Nine pairs in 14 levels of a rectangular box, with constant pairing

A grain has 14 twofold levels at ε₁, …, ε₁₄ = 0, 1.4, 1.5, 2.7, 4.5, 6.4, 6.6, 8, 8.4, 8.6, 10.4, 11.1, 12.5, 13. With b_i† creating a pair in level i and n_i = b_i†b_i = 0 or 1, H = Σ 2ε_i n_i − Σ G_ij b_i†b_j, where G_ij = 0.8 for all i and j. Bound the lowest energy E of 18 electrons that are all paired (2,002 states).

Bounds are rounded outwards (lower ones down, upper ones up). Gaps come from the printed numbers.

The best single filling of nine levels gives E ≤ 79 − 7.2 = 71.8. Second-order perturbation theory lowers that by 0.8²/0.4 + 0.8²/1.2 + 0.8²/4 + 0.8²/4 + … (45 terms) ≈ 4.689, to 67.111, which the bounds below show to be over E. ⟨H⟩ is linear in the positive matrix P_ij = ⟨b_i†b_j⟩ of trace 9, and a single pair's energies are ≥ −3.28, 1.19, 2.90, 4.76, 8.09, …, so E ≥ 9·(−3.28) = −29.52. Yang's cap of 9·6/14 = 27/7 on P's eigenvalues gives E ≥ (27/7)·(−3.28) + (27/7)·1.19 + (9/7)·2.90 ≥ −4.34.

Projected BCS gives E ≤ 61.274 and diagonalization gives E ≤ 61.214, a gain of 10.586 on the single filling, and gaps are shares of that. Minimizing ⟨H⟩ under more and more conditions that every state obeys (⪰ 0 marks a Gram matrix) gives lower bounds:
(1) P ⪰ 0, ⟨n_i⟩ ≤ 1 and Σ⟨n_i⟩ = 9 (105 moments, 40 ms): E ≥ −6.689, gap 641%. This optimum has |P(1,2)| = 1.00, above √((1 − ⟨n₁⟩)(1 − ⟨n₂⟩)) = √((1 − 1.00)(1 − 1.00)), which (2) forbids.
(2) Holes, ⟨b_i b_j†⟩ ⪰ 0 (105 moments, 50 ms): E ≥ 49.045, gap 115%.
(3) Positive density matrices for all 91 sets of two levels (196 moments, 0.3 s): E ≥ 49.045, no gain to these digits.
(4) ⟨n_i n_j⟩ ⪰ 0 and Σ_j ⟨n_i n_j⟩ = 9⟨n_i⟩ (196 moments, 0.3 s): E ≥ 60.914, gap 2.8%.
(5) The 28 matrices ⟨m b_i†b_j + (1 − m) b_j b_i†⟩ ⪰ 0, with m = n_k or 1 − n_k and i, j ≠ k (196 moments, 0.3 s): E ≥ 60.914, no gain to these digits.
(6) Both halves of (5) separately, with Σ_(k≠i,j) ⟨n_k b_i†b_j⟩ = 8 P_ij for i ≠ j (1,288 moments, 1 s): E ≥ 60.925, gap 2.7%.
At (5), dropping (2) gives 60.766, (3) gives 50.566 and (4) gives 56.745.

Some of the moments at some of these optima (uncertified), beside the trial states':
optimum | (1) | (2) | (4) | projected BCS | diagonalization
⟨n₁⟩ | 1.00 | 0.92 | 0.95 | 0.96 | 0.96
⟨n₆⟩ | 0.95 | 0.59 | 0.80 | 0.80 | 0.80
⟨n₇⟩ | 0.87 | 0.55 | 0.79 | 0.78 | 0.79
⟨n₈⟩ | 0.51 | 0.50 | 0.67 | 0.65 | 0.65
⟨n₉⟩ | 0.45 | 0.50 | 0.61 | 0.60 | 0.60
⟨n₁₀⟩ | 0.42 | 0.50 | 0.58 | 0.58 | 0.58
⟨n₁₁⟩ | 0.26 | 0.50 | 0.32 | 0.34 | 0.34
⟨n₁₂⟩ | 0.22 | 0.50 | 0.26 | 0.27 | 0.27
⟨n₁₃⟩ | 0.17 | 0.50 | 0.17 | 0.18 | 0.18
⟨n₁₄⟩ | 0.15 | 0.50 | 0.15 | 0.16 | 0.15
P(9,1) | 0.67 | 0.20 | 0.10 | 0.11 | 0.11
P(9,8) | 0.48 | 0.50 | 0.27 | 0.26 | 0.27
P(9,10) | 0.44 | 0.50 | 0.32 | 0.28 | 0.28
P(9,11) | 0.34 | 0.50 | 0.27 | 0.27 | 0.27
P(9,14) | 0.26 | 0.50 | 0.19 | 0.20 | 0.20
P's top eigenvalue | 9.00 | 5.13 | 2.73 | 2.73 | 2.72

So E is 60.925 to 61.214, with the lower bound from step (6), whose own certificate isn't printed. Other sectors are bounded by separate runs of step (6) and of the trial states. With levels 9 and 10 blocked by single electrons (energy 8.4 + 8.6) and eight pairs in the rest, the total is 68.840 to 69.029. Breaking that pair changes the energy by 7.626 to 8.104, against 0.2 without interaction. With levels 8 and 10 blocked by single electrons (energy 8 + 8.6) and eight pairs in the rest, the total is 69.048 to 69.240. Breaking that pair changes the energy by 7.834 to 8.315, against 0.6 without interaction.